The spinless Salpeter equation for two quarks of mass 1.6 GeV in the Cornell potential

In the continuum in three dimensions (ħ = c = 1, r in GeV⁻¹), H = 2√(p² + 2.56) + V(r), with V = −0.25/r + 0.2r. Bound the lowest level E for ℓ = 0, 1 and 3. Gaps are relative to the kinetic energy, without the rest mass.

Bounds are rounded outwards (lower ones down, upper ones up). Gaps and other percentages come from the printed numbers.

Two local substitutes for the root give lower bounds. One is Herbst's inequality, which in the sector ℓ is |p| ≥ C/r with C = 2Γ(ℓ/2 + 1)²/Γ(ℓ/2 + ½)². It's applied after √(p² + 2.56) ≥ s|p| + 1.6√(1 − s²) for any s in [0, 1]. The other uses that the square root is operator monotone: for any φ(r), 2.56 + p² ≥ M = 2.56 + φ′ + (2ℓ + 2)φ/r − φ², so H ≥ V + 2√M if M ≥ 0. From above, the root lies below each tangent (2.56 + p² + μ²)/(2μ), which gives a Schrödinger operator, and Ritz's method can take it exactly in momentum space. All bounds are proved in interval arithmetic. Brackets show the gap to the best bound on the other side.

For ℓ = 0, where the kinetic energy is about 0.303 (uncertified):
- With C = 2/π and s = 0.37, V + 0.74C/r ≥ 0.4205, with its minimum at r ≈ 1.1, and the mass adds about 2.9729, so E ≥ 3.393 (104%).
- φ = 0.5/r gives M = 0.25/r² + 2.56 and E ≥ 3.282 (140%), tightest at r ≈ 0.78.
- φ = 0.1/r + 1.28r/(2 + r) gives M = 0.09/r² + 2.56 + 3.584/(2 + r) − 1.28r/(2 + r)² − 1.6384r²/(2 + r)² and E ≥ 3.686 (7.0%), tightest at r ≈ 2.1.
- φ = 0.016/r + 1.353r/(2 + r) + 0.33e^(−2r) gives M = 0.015744/r² + 2.56 + 4.015704/(2 + r) − 1.353r/(2 + r)² − 1.830609r²/(2 + r)² + 0.64944e^(−2r)/r − 0.66e^(−2r) − 0.89298r e^(−2r)/(2 + r) − 0.1089e^(−4r) and E ≥ 3.695 (4.0%), tightest at r ≈ 0.64 and 2.3.
- The best φ solves a Klein–Gordon problem: a validated node count shows 2.56 + p² ≥ max(3.7053 − V, 0)²/4, so E ≥ 3.7053 (0.62%).
- The nonrelativistic tangent μ = 1.6 adds 3.2 to the level of p²/1.6 + V, at most 0.53090, so E ≤ 3.7309 (8.4%).
- The tangent μ = 1.75 adds about 3.21286 to the level of p²/1.75 + V, at most 0.50546, so E ≤ 3.7184 (4.3%).
- The radial function e^(−0.77r) has ⟨V⟩ = 6071/30800 ≈ 0.19711 and ⟨p²⟩ = 0.5929, so Jensen's inequality would put its kinetic term below 3.55129. Its momentum density, ∝ p²/(p² + 0.5929)⁴, gives about 3.52452, so E ≤ 3.7217 (5.4%).
- Polynomials of 4, 6 and 8 terms times e^(−1.5r) give E ≤ 3.707240, 3.707183 and 3.707171 (1.2 s).
So 3.7053 ≤ E ≤ 3.707171, a gap of 0.62%. The last Ritz step gained 0.64% of that.

For ℓ = 1, where the kinetic energy is about 0.371 (uncertified):
- With C = π/2 and s = 0.41, V + 0.82C/r ≥ 0.9112, with its minimum at r ≈ 2.3, and the mass adds about 2.9187, so E ≥ 3.829 (64%).
- φ = 1.5/r gives M = 2.25/r² + 2.56 and E ≥ 3.804 (70%), tightest at r ≈ 2.2.
- φ = 0.16/r + 0.326r e^(−0.1r) gives M = 0.4544/r² + 2.56 + 1.52568e^(−0.1r) − 0.0326r e^(−0.1r) − 0.106276r²e^(−0.2r) and E ≥ 4.0599 (1.4%), tightest at r ≈ 1.6 and 4.0.
- φ = 0.05/r + 0.3294r e^(−0.1r) + 0.151r e^(−r) gives M = 0.1475/r² + 2.56 + 1.61406e^(−0.1r) − 0.03294r e^(−0.1r) − 0.10850436r²e^(−0.2r) + 0.7399e^(−r) − 0.151r e^(−r) − 0.0994788r²e^(−1.1r) − 0.022801r²e^(−2r) and E ≥ 4.0626 (0.65%), tightest at r ≈ 1.8 and 3.3.
- The best φ gives E ≥ 4.06444 (0.16%).
- The nonrelativistic tangent μ = 1.6 adds 3.2 to the level of p²/1.6 + V, at most 0.892961, so E ≤ 4.09297 (7.7%).
- The tangent μ = 1.78 adds about 3.218202 to the level of p²/1.78 + V, at most 0.855216, so E ≤ 4.07342 (2.4%).
- The radial function r e^(−0.83r) has ⟨V⟩ = 33111/66400 ≈ 0.498660 and ⟨p²⟩ = 0.6889, so Jensen's inequality would put its kinetic term below 3.604942. Its momentum density, ∝ p⁴/(p² + 0.6889)⁶, gives about 3.586141, so E ≤ 4.08481 (5.5%).
- Polynomials of 4, 6 and 8 terms times r e^(−1.5r) give E ≤ 4.0652358, 4.0650226 and 4.0650199 (1.4 s).
So 4.06444 ≤ E ≤ 4.0650199, a gap of 0.16%. The last Ritz step gained 0.47% of that.

For ℓ = 3, where the kinetic energy is about 0.527 (uncertified):
- With C = 9π/8 and s = 0.49, V + 0.98C/r ≥ 1.6033, with its minimum at r ≈ 4.0, and the mass adds about 2.7895, so E ≥ 4.392 (35%).
- φ = 3/r gives M = 12/r² + 2.56 and E ≥ 4.375 (38%), tightest at r ≈ 3.9.
- φ = 0.2/r + 23.43r/(100 + r²) gives M = 1.36/r² + 2.56 + 201.498/(100 + r²) − 595.8249r²/(100 + r²)² and E ≥ 4.5683 (1.2%), tightest at r ≈ 2.4 and 5.0.
- φ = 0.28/r + 9r/(100 + r²) + 0.1483r e^(−0.05r) gives M = 1.8816/r² + 2.56 + 1.251652e^(−0.05r) − 0.007415r e^(−0.05r) − 0.02199289r²e^(−0.1r) + 75.96/(100 + r²) − 2.6694r²e^(−0.05r)/(100 + r²) − 99r²/(100 + r²)² and E ≥ 4.5723 (0.44%), tightest at r ≈ 3.3 and 5.6.
- The best φ gives E ≥ 4.57419 (0.080%).
- The nonrelativistic tangent μ = 1.6 adds 3.2 to the level of p²/1.6 + V, at most 1.421863, so E ≤ 4.62187 (9.0%).
- The tangent μ = 1.86 adds about 3.236344 to the level of p²/1.86 + V, at most 1.346671, so E ≤ 4.58302 (1.7%).
- The radial function r³ e^(−0.98r) has ⟨V⟩ = 33599/39200 ≈ 0.857117 and ⟨p²⟩ = 0.9604, so Jensen's inequality would put its kinetic term below 3.752546. Its momentum density, ∝ p⁸/(p² + 0.9604)¹⁰, gives about 3.736035, so E ≤ 4.59316 (3.6%).
- Polynomials of 4, 6 and 8 terms times r³ e^(−2r) give E ≤ 4.5845243, 4.5746139 and 4.5746095 (1.4 s).
So 4.57419 ≤ E ≤ 4.5746095, a gap of 0.080%. The last Ritz step gained 1.0% of that.

The step from ℓ = 0 to ℓ = 1 is therefore between 0.3572 and 0.3598 GeV.